Lowest level of an undecomino with free, repulsive and attractive walls

· · · A · ·
· B C D · ·
E F G H I J
· · · K · ·

In the union of these 11 unit squares, a particle has the energy ∫|∇ψ|² + ∮αψ², so that ∂ψ/∂n + αψ = 0 on the boundary. Here α = −1.5 along the left of B; α = 1 along the top of E, the top of BC and the right of K; and α = 0 (free, or Neumann) on every other wall. Bound the lowest eigenvalue λ, in the continuum, and decide its sign. Also bound s = ∫ψ² over the wall with α = −1.5, for the normalized ground state.

Bounds are rounded outwards (lower ones down, upper ones up). Gaps and the bounds on s come from the printed numbers.

A constant ψ gives λ ≤ (1×4 − 1.5×1)/11 = 5/22. Along a straight run of squares, the energy per unit probability is at least the lowest level of an interval with the same length and end coefficients.

direction | runs | length | α at the ends | level ≥
along x | A | 1 | 0, 0 | 0
along x | BCD | 3 | −1.5, 0 | −2.252
along x | EFGHIJ | 6 | 0, 0 | 0
along x | K | 1 | 0, 1 | 0.740
along y | ADHK | 4 | 0, 0 | 0
along y | BF, CG | 2 | 0, 1 | 0.289
along y | E | 1 | 0, 1 | 0.740
along y | I, J | 1 | 0, 0 | 0

No square's two runs are cheaper than D's, so slicing gives λ ≥ −2.252.

From above, try a piecewise bilinear ψ with these corner values:

 ·  ·  ·  8  7  ·  ·
 · 19  6  7  8  ·  ·
 6 14 11  8  8  8  8
11 11 11  8  6  8  8
 ·  ·  ·  6  4  ·  ·

Summed over A to K, ∫|∇ψ|² = (4 + 484 + 76 + 4 + 166 + 36 + 54 + 16 + 16 + 0 + 48)/6 = 452/3 and ∫ψ² = (2026 + 5842 + 2338 + 2164 + 4036 + 4986 + 3276 + 2032 + 2032 + 2304 + 1320)/36 = 8089/9. The integral of ψ² is 823/3 where α = −1.5 and 1030/3 where α = 1. So λ ≤ 1485/16178 ≤ 0.09180.

Hersch's method gives each shared edge its own number p, and adds p∫ψ² over that edge to the energy on one side and −p∫ψ² on the other, which changes nothing in total. Each square then separates into intervals with these Robin coefficients at their ends (α at walls), and λ is at least the lowest square's level. The table gives each interval's two coefficients and its ground state, with rounded constants and coordinates measured within the square, and adds up the exact levels, each rounded down.

square | x ends: ground state | y ends: ground state | level ≥
A | (0, 0): 1 | (−0.4, 0): cosh(0.678(1−y)) | −0.460
B | (−1.5, 1): cosh(1.53(1−x) + 0.78) | (1.2, 1): cos(1.36y − 0.72) | −2.341 + 1.844 = −0.497
C | (−1, 0.6): cosh(1.07(1−x) + 0.64) | (0, 1): cos(0.860y) | −1.142 + 0.740 = −0.402
D | (−0.6, 0): cosh(0.861(1−x)) | (0, 0.4): cos(0.593y) | −0.742 + 0.351 = −0.391
E | (0, −0.9): cosh(1.12x) | (0, 1): cos(0.860y) | −1.247 + 0.740 = −0.507
F | (0.9, 0.7): cos(1.18x − 0.65) | (0, −1.2): cosh(1.37y) | 1.401 − 1.869 = −0.468
G | (−0.7, 1): sinh(0.604(1−x) + 0.70) | (0, 0): 1 | −0.365
H | (−1, 0.6): cosh(1.07(1−x) + 0.64) | (0.9, 0): cos(0.827(1−y)) | −1.142 + 0.684 = −0.458
I | (−0.6, 0.4): cosh(0.686(1−x) + 0.67) | (0, 0): 1 | −0.471
J | (−0.4, 0): cosh(0.678(1−x)) | (0, 0): 1 | −0.460
K | (0, 1): cos(0.860x) | (0, −0.9): cosh(1.12y) | 0.740 − 1.247 = −0.507

Hence λ ≥ −0.507, set by E and K. Subdividing tightens this. Each row below uses the optimal p on its grid for the lower bound, and Rayleigh–Ritz with piecewise biquadratic functions for the upper one. The best trial state's kinetic energy is 1.45. Graded parts grow as 1:3:5:… from both ends.

parts per side | numbers p | functions | lower | upper | gap/kinetic energy | time
1 | 12 | 65 | −0.475 | −0.212 | 18% | 10 ms
2 equal | 68 | 217 | −0.373 | −0.253 | 8.3% | 30 ms
4 graded | 312 | 785 | −0.307 | −0.273 | 2.3% | 50 ms
8 graded | 1328 | 2977 | −0.2861 | −0.2774 | 0.60% | 0.2 s
16 graded | 5472 | 11585 | −0.2804 | −0.2780 | 0.17% | 0.6 s

The attraction pulls λ below zero, which row 1 above is the first to prove.

If α = −1.5 is changed to β, the old ground state shows that the new level is at most −0.2780 + (β + 1.5)s.

β | lower | upper | hence
−2.25 | −2.3644 | −2.3563 | s ≤ 2.79
−1.65 | −0.5516 | −0.5464 | s ≤ 1.83
−1.35 | −0.0900 | −0.0873 | s ≥ 1.25
−0.75 | 0.15068 | 0.15112 | s ≥ 0.571

The best biquadratic trial state has s = 1.53.